Consistent marginals for the spin-½ Ising two-leg ladder with a field along z and a Dzyaloshinskii–Moriya term

Each cell n ∈ ℤ has spins aₙ and bₙ of length ½ (ħ = 1), and

H = Σₙ [−aˣₙaˣₙ₊₁ − bˣₙbˣₙ₊₁ − aˣₙbˣₙ − 0.5 (aᶻₙ + bᶻₙ) + 0.25 (aᶻₙaˣₙ₊₁ − aˣₙaᶻₙ₊₁ + bᶻₙbˣₙ₊₁ − bˣₙbᶻₙ₊₁)].

Bound the ground-state energy per cell, e, by requiring a cluster's density matrix to look translation invariant.

Gaps and percentages come from the printed, rounded numbers, unless stated otherwise.

On the consecutive sites a₁, b₁, a₂, b₂ (written a₁…b₂), sharing each term equally among its copies gives

K = −aˣ₁aˣ₂ − bˣ₁bˣ₂ − (1/2) (aˣ₁bˣ₁ + aˣ₂bˣ₂) − (1/4) (aᶻ₁ + aᶻ₂ + bᶻ₁ + bᶻ₂) + (1/4) (aᶻ₁aˣ₂ − aˣ₁aᶻ₂ + bᶻ₁bˣ₂ − bˣ₁bᶻ₂),

whose translates add up to H. The lowest of the 16 levels of K is −0.87601. So e ≥ −0.8761 (bounds are verified and rounded outwards). Averaged over translations, the true state has the same reduced density matrix (marginal) on a₁b₁ and a₂b₂, and minimizing ⟨K⟩ under that condition raises the bound to −0.8468. To see what matters, each row below requires one more operator to have the same mean on all its copies in the cluster. Each was picked for its gain and simplicity, from up to 13 tried at that step.

operator | copies' means in the previous optimal density matrix | e ≥ | part of the full gain so far
aˣₙ | 0.04, −0.04 | −0.8600 | 55%
bˣₙ | 0.035, −0.035 | −0.8472 | 99%

The multipliers of these conditions add terms that cancel between translates. Rounded, they give the certificate

K′ = −aˣ₁aˣ₂ − bˣ₁bˣ₂ − 0.5 aˣ₁bˣ₁ − 0.5 aˣ₂bˣ₂ − 0.25 aᶻ₁ − 0.25 aᶻ₂ − 0.25 bᶻ₁ − 0.25 bᶻ₂ + 0.25 (aᶻ₁aˣ₂ − aˣ₁aᶻ₂) + 0.25 (bᶻ₁bˣ₂ − bˣ₁bᶻ₂) + 0.4 aˣ₁ − 0.4 aˣ₂ + 0.4 bˣ₁ − 0.4 bˣ₂.

The lowest of the 16 levels of K′ is −0.8479. So e ≥ −0.8479. The last row's −0.8472 uses the multipliers before rounding, and the full −0.8468 uses all the conditions, in separate certificates.

On a₁…a₃, equal shares give −0.8721, and equal marginals on a₁b₁a₂ and a₂b₂a₃ give −0.8393.

operator | copies' means in the previous optimal density matrix | e ≥ | part of the full gain so far | lost if only this row is dropped (from unrounded values)
aˣₙ | 0.37, 0.34, 0.21 | −0.8602 | 36% | 25%
bˣₙ | 0.114, 0.051 | −0.8484 | 72% | 37%
aᶻₙ | 0.19, 0.16, 0.31 | −0.8404 | 97% | 9%
aᶻₙbᶻₙaᶻₙ₊₁ | 0.026, 0.032 | −0.8400 | 98% | 1%
aˣₙbˣₙaᶻₙ₊₁ | 0.038, 0.034 | −0.8396 | 99% | 1%

Rounded, the multipliers of these conditions give

K″ = −0.5 aˣ₁aˣ₂ − 0.5 aˣ₂aˣ₃ − bˣ₁bˣ₂ − 0.5 aˣ₁bˣ₁ − 0.5 aˣ₂bˣ₂ − 0.16 aᶻ₁ − 0.32 aᶻ₂ − 0.02 aᶻ₃ − 0.25 bᶻ₁ − 0.25 bᶻ₂ + 0.125 (aᶻ₁aˣ₂ − aˣ₁aᶻ₂) + 0.125 (aᶻ₂aˣ₃ − aˣ₂aᶻ₃) + 0.25 (bᶻ₁bˣ₂ − bˣ₁bᶻ₂) + 0.16 aˣ₁ − 0.16 aˣ₃ + 0.36 bˣ₁ − 0.36 bˣ₂ − 0.1 aᶻ₁bᶻ₁aᶻ₂ + 0.1 aᶻ₂bᶻ₂aᶻ₃ + 0.2 aˣ₁bˣ₁aᶻ₂ − 0.2 aˣ₂bˣ₂aᶻ₃.

The lowest of the 32 levels of K″ is −0.8404. So e ≥ −0.8404. The last row's −0.8396 uses the multipliers before rounding, and the full −0.8393 uses all the conditions, in separate certificates.

Matrix-product states of bond dimension χ give e ≤ −0.83413 (χ = 2) and −0.83456 (χ = 4 to 32). The best product state found has −0.83333, so the correlation energy is about 0.00123. The table's three lower bounds impose no condition, equal means for the terms of H, and equal marginals. The gap from the third to −0.83456 is given relative to the correlation energy.

best cluster tried of each length | states | no condition | terms of H | marginals | gap | time
a₁…b₂ | 16 | −0.8761 | −0.8761 | −0.8468 | 995% | 0.02 s
a₁…a₃ | 32 | −0.8721 | −0.862 | −0.8393 | 385% | 0.03 s
a₁…b₃ | 64 | −0.855 | −0.851 | −0.8363 | 141% | 0.06 s
a₁…a₄ | 128 | −0.8602 | −0.8468 | −0.83512 | 46% | 0.4 s
a₁…b₄ | 256 | −0.8481 | −0.8432 | −0.83489 | 27% | 3 s

Hence −0.83489 ≤ e ≤ −0.83456. The lower bound comes from the marginals on a₁…b₄, by a separate certificate that is not printed. On a₁…b₄, operators outside H close 96% of the gap left at −0.8432.

uncertified mean (a selection) | optimum on 4 spins | on 8 | trial state
aˣₙaˣₙ₊₁ | 0.214 | 0.220 | 0.221
bˣₙbˣₙ₊₁ | 0.214 | 0.220 | 0.221
aˣₙbˣₙ | 0.206 | 0.220 | 0.221
aᶻₙ | 0.214 | 0.174 | 0.172
bᶻₙ | 0.214 | 0.174 | 0.172
aᶻₙaˣₙ₊₁ − aˣₙaᶻₙ₊₁ | 0.000 | −0.00004 | −0.00002
bᶻₙbˣₙ₊₁ − bˣₙbᶻₙ₊₁ | 0.000 | −0.00004 | −0.00002

The optimum has entropy under 0.01 bits on a₁…b₂ but 0.99 on a₁b₁, a drop that no translation-invariant state can have. On a₁…b₄ the drop is 0.99 bits.